Young-diagram inequalities for an SU(3) strip with three sites, one triangle and one square per cell

For each n ∈ ℤ, the sites aₙ, bₙ and cₙ have three states (colours), P swaps two sites, and

H = Σₙ [P(aₙ, bₙ) + P(aₙ, cₙ) + P(bₙ, cₙ) + P(aₙ, aₙ₊₁) + P(bₙ, bₙ₊₁)].

Bound the ground-state energy per cell, e, in exact rationals.

Bounds and percentage ranges are rounded outwards (lower ends down, upper ends up), but values after ≈ are rounded to the nearest. The gap and percentages come from the printed bounds.

Averaged over n, let x = ⟨P(aₙ, bₙ)⟩, y = ⟨P(aₙ, cₙ) + P(bₙ, cₙ)⟩/2 and z = ⟨P(aₙ, aₙ₊₁) + P(bₙ, bₙ₊₁)⟩/2, so that e = x + 2y + 2z. A block here is two groups of sites, with one coupling inside each and one between them. The sum P(A) of all swaps in a group equals Σ(column − row) over the boxes of its Young diagram, which has at most three rows and is written by row lengths. The swaps across are P(A; B) = P(A ∪ B) − P(A) − P(B), and α⊗β → γ gives the diagrams of A, B and A ∪ B. A block's lowest level, averaged over its images under the lattice's symmetries, is a linear inequality on the means, and a linear program combines these.

Single bonds give x ≥ −1, y ≥ −1 and z ≥ −1, so e ≥ −1 − 2 − 2 = −5. Such blocks of three gain nothing in x, y and z alone.

Blocks of up to four sites:
- 2P(a₁, b₁; c₁) − P(a₁, b₁) is least for [11]⊗[1] → [111], at 2(−3 + 1) − (−1) = −3, tied with [2]⊗[1] → [21], so −x + 4y ≥ −3.
- P(a₁, b₂; b₁, a₂) is least for [11]⊗[2] → [211], at −2 + 1 − 1 = −2, tied with [2]⊗[11] → [211] and [2]⊗[2] → [22], so x + z ≥ −1 (the last optimum had −2).
- P(a₁, c₂, a₃; a₂) is least for [21]⊗[1] → [211], at −2 − 0 = −2, so y + 2z ≥ −2 (was −3).
Then e = (3/7)(−x + 4y) + (10/7)(x + z) + (2/7)(y + 2z) ≥ −9/7 − 10/7 − 4/7 = −23/7 ≈ −3.2857. An optimal point is x = −3/7, y = −6/7, z = −4/7.

Blocks of five sites:
- P(a₁, b₂, c₂, a₃; a₂) is least for [22]⊗[1] → [221], at −2 − 0 = −2, tied with [31]⊗[1] → [311], so x + y + 2z ≥ −2 (was −17/7).
Then e = (1/3)(−x + 4y) + (2/3)(x + y + 2z) + (2/3)(x + z) ≥ −1 − 4/3 − 2/3 = −3. An optimal point is x = −1, y = −1, z = 0. Such blocks of six gain nothing in x, y and z alone.

All two-group blocks of up to six among seven consecutive sites (ordered a₁, b₁, c₁, a₂, …), with 10 unknowns, stay at −3.

From above, take products of antisymmetrized blocks. A swap is −1 inside one, and between blocks its mean is the chance of equal colours. Periods of 1, 2, 3 and 4 cells were searched.
- Single sites, repeated every two cells: give colour 1 to a₁, b₂, colour 2 to b₁, a₂ and colour 3 to c₁, c₂. Then x = 0, y = 0 and z = 0, so e ≤ 0.
- Pairs, repeated every two cells: antisymmetrize a₁c₁ in colours {1, 2} and b₂c₂ in colours {1, 2}; give colour 3 to b₁, a₂. Then x = 0, y = (2×0 − 2×1)/4 = −1/2 and z = 0, so e ≤ −1.
- Up to three sites, repeated every cell: antisymmetrize a₁b₁c₁ in a singlet. Then x = −1, y = −1 and z = 1/3, so e ≤ −7/3 ≈ −2.3333.

Numerically, weighted clusters of 9 sites certify e ≥ −2.796 (2 s for the best cluster tried), and a matrix-product state of bond dimension 32 certifies e ≤ −2.737 (3 s). The gap between the rational bounds −3 and −7/3 is 0.667, about 15% of the best upper bound's depth below the infinite-temperature energy of 5/3. By the numerical bounds, the rational lower bound's own error is 30 to 40% of that gap.

The matrix-product state has x = −0.741, y = −0.927 and z = −0.071 (uncertified). Its excess over −3 is the sum of each inequality's slack times its multiplier:

inequality | slack | multiplier | product
−x + 4y ≥ −3 | 0.033 | 1/3 | 0.011
x + y + 2z ≥ −2 | 0.190 | 2/3 | 0.127
x + z ≥ −1 | 0.188 | 2/3 | 0.125

These products, from the rounded means, add up to 0.263.

With coupling J on the z bonds, e = x + 2y + 2Jz. The inequalities above give:

J | optimal x, y, z | e ≥
0 to 6/5 | −1, −1, 0 | −3
6/5 to 2 | 0, −3/4, −5/8 | −3/2 − (5/4)J
2 to 4 | 0, 0, −1 | −2J